Randomly frozen atoms in a harmonic edge-centred honeycomb lattice: the zero-point energy

Atoms of mass 1 on the infinite edge-centred honeycomb lattice (A sites at the corners of hexagons and B sites on their edges) have one displacement x each. An A site (2/5 of all) has 3 neighbours, and a B site has 2 neighbours. A bond costs ½K(x_i − x_j)², with K = 1, and each site has a tether x². Independently, with probability 3/4, each B atom is frozen in place.
Bound the quantum ground-state energy per atom, e, with ħ = 1.

Bounds and ranges are rounded outwards (lower ends down, upper ends up). Gaps come from the printed bounds.

Let ξ = 1 or 0 be the factor on a B atom's inverse mass, so that ξ_k = ⟨ξᵏ⟩ = 1/4 for every k ≥ 1. With D the force-constant matrix in mass-weighted coordinates, e = ½ tr √D per atom. This is 1.030 to 1.031 if every ξ = 1. It is jointly concave in the ξ's and, as a trace norm, jointly convex in their square roots. By Jensen's inequality, the uniform crystal with ξ = 1/4 gives e ≤ 0.737, and that with ξ = 1/16 = ⟨√ξ⟩² gives e ≥ 0.590.

At most μ₀ = 0.55 mode per atom can have ω > 0. The moments μ_k = tr Dᵏ per atom are sums over closed walks on the atoms. Staying has the weight 5/m on A and 4/m on B, and stepping along a bond −K/m. Using one B atom j times brings a factor ξ_j:
μ₁ = 2 + 2.4ξ₁ = 2.6
μ₂ = 10 + 2.4ξ₁ + 9.6ξ₂ = 13
μ₃ = 50 + 18ξ₁ + 14.4ξ₂ + 38.4ξ₃ = 67.7
μ₄ = 250 + 120ξ₁ + 100.8ξ₂ + 4.8ξ₁² + 76.8ξ₃ + 153.6ξ₄ = 363.1

Now 2e sums ω over the modes, and μ_k sums ω²ᵏ. By Hölder's inequality, e ≤ ½√(μ₀μ₁) ≤ 0.5980 and e ≥ ½√(μ₁³/μ₂) ≥ 0.5813. Polynomials that are nonnegative for ω ≥ 0 and have no odd power beyond ω, summed over the modes, do better:
(ω − 2)²(ω − 2.5)²(ω² + 9ω + 25.25) = ω⁶ − 25.5ω⁴ + 383.8125ω² − 911.25ω + 631.25 ≥ 0, so 1822.5e ≤ 631.25μ₀ + 383.8125μ₁ − 25.5μ₂ + μ₃, or e ≤ 0.5934.
ω(ω − 2)²(ω − 2.5)²(404ω³ + 3636ω² + 11821ω + 14580) = 404ω⁸ − 8682ω⁶ + 72845.25ω⁴ − 360575ω² + 364500ω ≥ 0, so 729000e ≥ 360575μ₁ − 72845.25μ₂ + 8682μ₃ − 404μ₄, or e ≥ 0.5920.

Such polynomials with n double roots need the moments up to μ_2n, and the best roots are Gauss nodes. The moments are exact, from an expansion in the fluctuations of ξ with the listed number of terms.
n | μ_2n/μ_(2n−1) | terms | e ≥ | e ≤ | gap/upper bound | seconds from n − 1 to n
2 | 5.36 | 65 | 0.59243 | 0.59318 | 0.13% | 0.002
3 | 5.58 | 180 | 0.593066 | 0.593090 | 0.0040% | 0.003
4 | 5.73 | 454 | 0.593085 | 0.593088 | 0.00051% | 0.003
In all, 0.593085 ≤ e ≤ 0.593088.

At other probabilities, with n = 14:
probability | μ₁ | μ₂ | e ≥ | e ≤
0.1 | 4.16 | 20.8 | 0.972002 | 0.972003
0.25 | 3.8 | 19 | 0.884607 | 0.884608
0.5 | 3.2 | 16 | 0.738885 | 0.738886
0.9 | 2.24 | 11.2 | 0.505571 | 0.505572